Bounds on the lowest ²A₁ and ⁴B₂ levels of HeH₅⁴⁺ (triangle with its midpoints, R = 2 bohr)

Three electrons move in the continuum around fixed nuclei: He, H(1) and H(2) form an equilateral triangle of side 2R, and H(3), H(4) and H(5) are the midpoints of the sides opposite them, in that order, where R = 2. In atomic units Ĥ = h₁ + h₂ + h₃ + 1/r₁₂ + 1/r₁₃ + 1/r₂₃, with h = −∇²/2 − 2/r_He − 1/r_H(1) − 1/r_H(2) − 1/r_H(3) − 1/r_H(4) − 1/r_H(5). Energies omit the nuclear repulsion, 7·1/2 + 2·2/2 + 2·1/3.464 + 2/3.464 + 1/4 + 2·2/4 ≈ 7.905. The point group is C2v, with He at (0, 0, 1.98), H(1) at (0, 2.00, −1.48), H(3) at (0, 0, −1.48) and H(4) at (0, −1.00, 0.25) and the others placed by symmetry. In each of the sectors ²A₁ (totally symmetric) and ⁴B₂ (transforming like y), the levels are E₀ ≤ E₁ ≤ …, with each multiplet counted once. Enclose E₀.

Bounds are rounded outwards (lower ones and ρ down, upper ones up). Percentage gaps come from the printed numbers.

The simplest bound unites the centres. With the hydrogen-like g_A = −∇²/2 − 7/r_A, h = (2/7)g_He + (1/7)g_H(1) + (1/7)g_H(2) + (1/7)g_H(3) + (1/7)g_H(4) + (1/7)g_H(5), so dropping the repulsion and filling each g's shells gives at least −55.125 for doublets (1s² 2s) and −36.75 for quartets (1s 2s 2p). The states of h below −1.22 are counted by the eigenvalues above 1 of its Birman–Schwinger kernel. Expanding that in 1710 Sturmians, with a bound on the rest, shows that eigenvalue number 24 is at most 0.982, so there are only 23: 10×a₁ + 6×b₂ + 5×b₁ + 2×a₂. Gaussian orbitals |i⟩ approximate those, and b₁ + 3×a₁ + a₂ + b₂ more allow for correlation. Bounds on their residuals prove h ≥ Σ eᵢ|i⟩⟨i| − 1.22(1 − P), where P projects on all 29. These are the main ones used below, with their radius about the centre of charge, their mean inverse distance from each kind of centre (which shows where they sit) and their e:

orbital | √⟨r²⟩ | ⟨1/r_He⟩ | ⟨1/r_H(1)⟩ | ⟨1/r_H(3)⟩ | ⟨1/r_H(4)⟩ | e
1a₁ | 1.91 | 1.73 | 0.28 | 0.34 | 0.60 | −3.886
2a₁ | 1.61 | 0.69 | 0.44 | 0.76 | 0.74 | −3.337
1b₂ | 1.83 | 0.43 | 0.49 | 0.50 | 0.82 | −2.866
3a₁ | 1.95 | 0.54 | 0.47 | 0.89 | 0.63 | −2.666
1b₁ | 2.0 | 0.48 | 0.34 | 0.45 | 0.54 | −2.322
2b₂ | 2.4 | 0.41 | 0.61 | 0.47 | 0.53 | −2.296
4a₁ | 2.5 | 0.30 | 0.64 | 0.62 | 0.47 | −2.199
3b₂ | 2.8 | 0.51 | 0.35 | 0.35 | 0.52 | −1.770
1a₂ | 2.6 | 0.34 | 0.37 | 0.39 | 0.45 | −1.763

Without repulsion a configuration has its bare energy, the sum of its e. Bazley's projection restores part of the repulsion: by Cauchy–Schwarz, 1/r₁₂ is at least the operator that is (Q r₁₂ Q)⁻¹ on a set Q of orbital pairs and 0 elsewhere. One use of it is to split Ĥ into pairs, as half the sum of hᵢ + hⱼ + 2/rᵢⱼ. Each term is then above −6.443 (³A₁) as a triplet and −6.514 (¹A₁) as a singlet. That gives (3/4)(−6.443 − 6.514) ≥ −9.718 for doublets, which have on average 3/2 pairs of each kind, and (3/2)(−6.443) ≥ −9.665 for quartets, whose three pairs are all triplets. With the three projected repulsions kept together, a state with an electron outside P is only known to lie above the other two electrons' bound plus that electron's −1.22. That is a ceiling on the bounds, at −7.008 − 1.22 = −8.228 for doublets and −6.816 − 1.22 = −8.036 for quartets. With all pairs in Q, the sectors with the lowest bounds are:

sector | lowest configuration | bare | configurations | E₀ ≥
²A₁ | (1a₁)² 2a₁ | −3.886 − 3.886 − 3.337 = −11.109 | 2202 | −9.401
²B₂ | (1a₁)² 1b₂ | −3.886 − 3.886 − 2.866 = −10.638 | 2078 | −9.049
²B₁ | (1a₁)² 1b₁ | −3.886 − 3.886 − 2.322 = −10.094 | 1978 | −8.491
²A₂ | (1a₁)² 1a₂ | −3.886 − 3.886 − 1.763 = −9.535 | 1862 | ceiling
⁴B₂ | 1a₁ 2a₁ 1b₂ | −3.886 − 3.337 − 2.866 = −10.089 | 941 | −8.877
⁴A₁ | 1a₁ 2a₁ 3a₁ | −3.886 − 3.337 − 2.666 = −9.889 | 919 | −8.662
⁴B₁ | 1a₁ 2a₁ 1b₁ | −3.886 − 3.337 − 2.322 = −9.545 | 905 | −8.311
⁴A₂ | 1a₁ 1b₂ 1b₁ | −3.886 − 2.866 − 2.322 = −9.074 | 889 | ceiling

The next bare energies in ²A₁ are 1a₁ (2a₁)² at −10.560, (1a₁)² 3a₁ at −10.438 and (1a₁)² 4a₁ at −9.971. The next bare energies in ⁴B₂ are 1a₁ 2a₁ 2b₂ at −9.519, 1a₁ 1b₂ 3a₁ at −9.418 and 1a₁ 2a₁ 3b₂ at −8.993. With Q limited to pairs of the lowest orbitals (66 s in all), the ceiling and the first two levels' bounds are:

orbitals | ²A₁ ceiling | E₀ ≥ | E₁ ≥ | ⁴B₂ ceiling | E₀ ≥ | E₁ ≥
2 | −8.268 | −9.715 | −9.619 | −8.061 | −9.708 | −9.420
3 | −8.265 | −9.712 | −9.508 | −8.061 | −9.138 | −9.038
4 | −8.261 | −9.467 | −9.241 | −8.048 | −9.125 | −8.921
6 | −8.258 | −9.462 | −9.238 | −8.047 | −8.914 | −8.598
9 | −8.247 | −9.446 | −9.147 | −8.044 | −8.901 | −8.595
13 | −8.245 | −9.437 | −9.130 | −8.041 | −8.891 | −8.364
23 | −8.241 | −9.426 | −9.120 | −8.039 | −8.884 | −8.347
26 | −8.237 | −9.417 | −9.111 | −8.037 | −8.880 | −8.344
29 | −8.228 | −9.401 | −9.101 | −8.036 | −8.877 | −8.335

For a normalized ψ of K symmetrized correlated Gaussians, λ = ⟨Ĥ⟩ is an upper bound and r = (Ĥ − λ)ψ is the residual. If λ < ρ ≤ E₁, then (Ĥ − E₀)(Ĥ − ρ) ≥ 0, which gives Temple's E₀ ≥ λ − ‖r‖²/(ρ − λ). Even with half its kinetic energy, h is certified to stay above −7.5. So with T the electrons' kinetic energy and any s > 0, Ĥ + c ≥ (T + s)/2 for c = 22.5 + s/2. Dividing the product by Ĥ + c discounts the residual's short wavelengths, and gives the weighted bound E₀ ≥ λ − μ(ρ + c)/(ρ − λ) for a certified μ ≥ 2⟨r|(T + s)⁻¹|r⟩. Both norms are rounded up far enough to cover the rounding of λ.

²A₁ has ρ = −9.101, s = 5 and c = 25:

K | λ | ‖r‖² | μ | Temple's bound | weighted bound | seconds
2 | −9.048 | 6.52 | 0.249 | no bound | no bound | 0.3
4 | −9.137 | 5.19 | 0.156 | −153.4 | −78.033 | 0.7
8 | −9.232 | 4.49 | 0.110 | −43.6 | −22.583 | 1.5
16 | −9.273 | 3.33 | 0.0657 | −28.7 | −15.347 | 3.7
32 | −9.305 | 2.44 | 0.0338 | −21.3 | −11.940 | 11
64 | −9.320 | 1.50 | 0.0128 | −16.17 | −10.250 | 42
128 | −9.326 | 0.871 | 0.00420 | −13.20 | −9.623 | 150

In the last row ρ − λ = 0.225, so the weighted bound subtracts 0.00420·15.899/0.225 ≤ 0.297.

⁴B₂ has ρ = −8.335, s = 5 and c = 25:

K | λ | ‖r‖² | μ | Temple's bound | weighted bound | seconds
2 | −8.609 | 5.67 | 0.236 | −29.4 | −22.963 | 0.3
4 | −8.712 | 5.44 | 0.179 | −23.2 | −16.625 | 0.7
8 | −8.791 | 3.80 | 0.0776 | −17.13 | −11.627 | 1.6
16 | −8.827 | 2.64 | 0.0357 | −14.20 | −10.037 | 4.1
32 | −8.843 | 1.99 | 0.0166 | −12.77 | −9.388 | 12
64 | −8.851 | 1.04 | 0.00568 | −10.87 | −9.035 | 42
128 | −8.8537 | 0.620 | 0.00177 | −10.05 | −8.9106 | 170

In the last row ρ − λ = 0.5187, so the weighted bound subtracts 0.00177·16.665/0.5187 ≤ 0.0569.

Here are the lower bounds together. In brackets is each one's gap to the best upper bound, relative to the ionization energy (the ion's ground energy, from a separate trial function, less this level's upper bound: −6.977 + 9.326 = 2.349 for ²A₁) and the mean electron repulsion (1.144 for ⁴B₂).

method | ²A₁ | ⁴B₂
united centres | −55.125 (1950%) | −36.75 (2438%)
bare | −11.109 (76%) | −10.089 (108%)
pairs | −9.718 (17%) | −9.665 (71%)
Bazley, 29 orbitals | −9.401 (3.2%) | −8.877 (2.0%)
Temple | −13.20 (165%) | −10.05 (105%)
weighted | −9.623 (13%) | −8.9106 (5.0%)
E₀ ∈ | [−9.401, −9.326] | [−8.877, −8.8537]

⁴B₂ − ²A₁ is in [0.449, 0.5473], and the first row whose bound on ⁴B₂ proves that order is "Bazley, 29 orbitals". Adding at least 7.904 for the centres puts ²A₁ above −1.497, at least 1.850 above separated ground-state He + H + H⁺ + H⁺ + H⁺ + H⁺ (at most −(2 − 5/16)² − 1/2 ≤ −3.347, by a screened 1s² trial function). Adding at least 7.904 for the centres puts ⁴B₂ above −0.973, at least 2.027 above separated ground-state He⁺ + H + H + H⁺ + H⁺ + H⁺ (−2 − 1/2 − 1/2 = −3). The lowest doublet is ²A₁, as the same methods give ²B₂ ≥ −9.049, ²B₁ ≥ −8.491 and at least −8.228 in every other sector. The lowest quartet is ⁴B₂, as the same methods give ⁴A₁ ≥ −8.662, ⁴B₁ ≥ −8.311 and at least −8.036 in every other sector. The last trial functions have these means, which are not bounds (Σ runs over the electrons or their pairs, and equivalent centres are averaged):

state | kinetic energy | r₁₂ | Σ1/rᵢⱼ | Σ1/r_He | Σ1/r_H(1) | Σ1/r_H(3) | Σ1/r_H(4)
²A₁ | 3.350 | 2.56 | 1.518 | 3.202 | 1.127 | 1.732 | 1.902
⁴B₂ | 3.606 | 2.95 | 1.144 | 2.727 | 1.324 | 1.648 | 1.927